Classical spins with compass and Dzyaloshinskii–Moriya terms on the 1/5-depleted square lattice, with J₁, K₁, D₁ and J₁′

The infinite 1/5-depleted square lattice consists of the integer points (x, y) with x + 2y not divisible by 5, with metric R² = x² + y². Each site has a classical unit vector S in three dimensions, and each pair of class 1 has the energy J₁ S·S′ + K₁(n·S)(n·S′) + D₁ n·(S×S′) and each pair of class 1′ has the energy J₁′ S·S′. For the separation (x, y) from S to S′, n is the shortest integer vector along (x, y, 0).

class | R² | example | pairs per site
1 | 1 | (1,0) to (2,0) | 1
1′ | 1 | (0,1) to (1,1) | 1/2

Bound the ground-state energy per site, E₀, for (J₁, K₁, D₁, J₁′) = (−1, −1, −5, 3), (1, −3, 6, −1), (−5, −4, 1, −3) and (2, 3, −1, −1).

Decimal bounds are rounded outwards (lower ones down, upper ones up). Gaps come from the printed bounds.

The Luttinger–Tisza method relaxes |S| = 1 on every site to ⟨|S|²⟩ = 1 on average. The energy is then a quadratic form in Fourier modes, so E₀ ≥ min λ(k), where λ is the lowest eigenvalue of Λ = ½ Σ M e^(ik·r), summed over the separations r from one sublattice to another, with M the matrix of a bond S·MS′. Here k·r = ux + vy, and the sublattices are those of (0,1), (0,2), (1,0) and (1,1). The nonzero upper entries are
Λ(1x,2x) = Λ(1z,2z) = Λ(3x,4x) = Λ(3z,4z) = (1/2)J₁ e^(iv)
Λ(1x,2z) = Λ(3x,4z) = −(1/2)D₁ e^(iv)
Λ(1x,3x) = Λ(2x,4x) = (1/2)J₁ e^(−iu) + (1/2)K₁ e^(−iu)
Λ(1x,4x) = Λ(1y,4y) = Λ(1z,4z) = (1/2)J₁′ e^(iu)
Λ(1y,2y) = Λ(3y,4y) = (1/2)J₁ e^(iv) + (1/2)K₁ e^(iv)
Λ(1y,3y) = Λ(1z,3z) = Λ(2y,4y) = Λ(2z,4z) = (1/2)J₁ e^(−iu)
Λ(1y,3z) = Λ(2y,4z) = −(1/2)D₁ e^(−iu)
Λ(1z,2x) = Λ(3z,4x) = (1/2)D₁ e^(iv)
Λ(1z,3y) = Λ(2z,4y) = (1/2)D₁ e^(−iu)
Λ(2x,3x) = Λ(2y,3y) = Λ(2z,3z) = (1/2)J₁′ e^(iv)

Symmetric points of the zone, with some exact eigenvalues, are:
k₁ = (0°, 0°): (−K₁ − J₁′)/2, (K₁ − J₁′)/2, and ten more
k₂ = (36°, 72°)
k₃ = (108°, 36°): (J₁′ − K₁)/2, (K₁ + J₁′)/2, and ten more

For (−1, −1, −5, 3), the largest singular value of M is √26 in class 1 and 3 in class 1′, so term by term E₀ ≥ −√26 − (1/2)·3 ≥ −6.60.
In floating point, λ = −9/2, −5.2191, −4.6949 at the symmetric points. The least found is −5.3822, at k = (14.1°, 82.9°). A grid of N steps along each reciprocal period misses at most B(2π/N)²/8, where B sums bounds on Λ's second derivatives in those phases. With B = 42/25, the grids N = 8, 64, 8192 (refined only where needed, in interval arithmetic) have the least λ = −5.3768, −5.3821, −5.3822, and so prove E₀ ≥ −5.51, −5.3842, −5.3823, in 0.5 s. The eigenvector there is elliptical, with axis ratio 0.89 on the first sublattice.
Noncoplanar spins, optimized in the 24-site cell with periods (4,−2), (1,7) (directions not listed), have energies per site, coupling by coupling, of (−0.4596, −0.1818, −3.3166, −1.4180) and E ≤ −5.3760. So −5.3823 ≤ E₀ ≤ −5.3760. Relative to the size of the upper bound, the gaps were 23% (terms) and 0.12% (Luttinger–Tisza).

For (1, −3, 6, −1), the largest singular value of M is √37 in class 1 and 1 in class 1′, so term by term E₀ ≥ −√37 − (1/2)·1 ≥ −6.59.
Here λ = −4.5584, −4.9658, −4.8394 at the symmetric points. The least found is −4.9658, at k₂. With B = 39/25, the grids N = 8, 64, 8192 each have the least λ = −4.965825, and so prove E₀ ≥ −5.09, −4.9678, −4.9659, in 0.3 s.
Noncoplanar spins, optimized in the 8-site cell with periods (1,2), (4,−2) (directions not listed), have energies (0.10073, −0.53788, −4.09916, −0.42912) and E ≤ −4.9654. So −4.9659 ≤ E₀ ≤ −4.9654. The gaps were 33% (terms) and 0.010% (Luttinger–Tisza).

For (−5, −4, 1, −3), the largest singular value of M is 9 in class 1 and 3 in class 1′, so term by term E₀ ≥ −9 − (1/2)·3 = −21/2.
Here λ = −8.5250, −7.2120, −5.5618 at the symmetric points. The least found is −8.5250, at k₁. With B = 54/25, the grids N = 8, 64, 8192 each have the least λ = −8.52498, and so prove E₀ ≥ −8.70, −8.5276, −8.5250, in 0.1 s.
Nearly coplanar spins with periods (2,−1), (1,2), pointing along [1997,−58,−103] at (1,0); [1997,−65,−97] at (0,1); [1997,−65,97] at (1,1); [1997,−58,103] at (0,2), have energies (−4.98746, −1.99499, −0.05004, −1.49250) and E ≤ −8.5249. So −8.5250 ≤ E₀ ≤ −8.5249. The gaps were 23% (terms) and 0.0012% (Luttinger–Tisza, all from the grid and rounding).

For (2, 3, −1, −1), the largest singular value of M is 5 in class 1 and 1 in class 1′, so term by term E₀ ≥ −5 − (1/2)·1 = −11/2.
Here λ = −4.0553, −3.6277, −3.0976 at the symmetric points. The least found is −4.0553, at k₁. With B = 27/25, the grids N = 8, 64, 8192 each have the least λ = −4.0553, and so prove E₀ ≥ −4.139, −4.0567, −4.0554, in 0.1 s.
Noncoplanar spins with periods (2,−1), (1,2), pointing along [−1988,3,222] at (1,0); [994,−17,−109] at (0,1); [994,−17,109] at (1,1); [−1988,3,−222] at (0,2), have energies (−1.97556, −1.48167, −0.11017, −0.48790) and E ≤ −4.0553. So −4.0554 ≤ E₀ ≤ −4.0553. The gaps were 36% (terms) and 0.0025% (Luttinger–Tisza, all from the grid and rounding).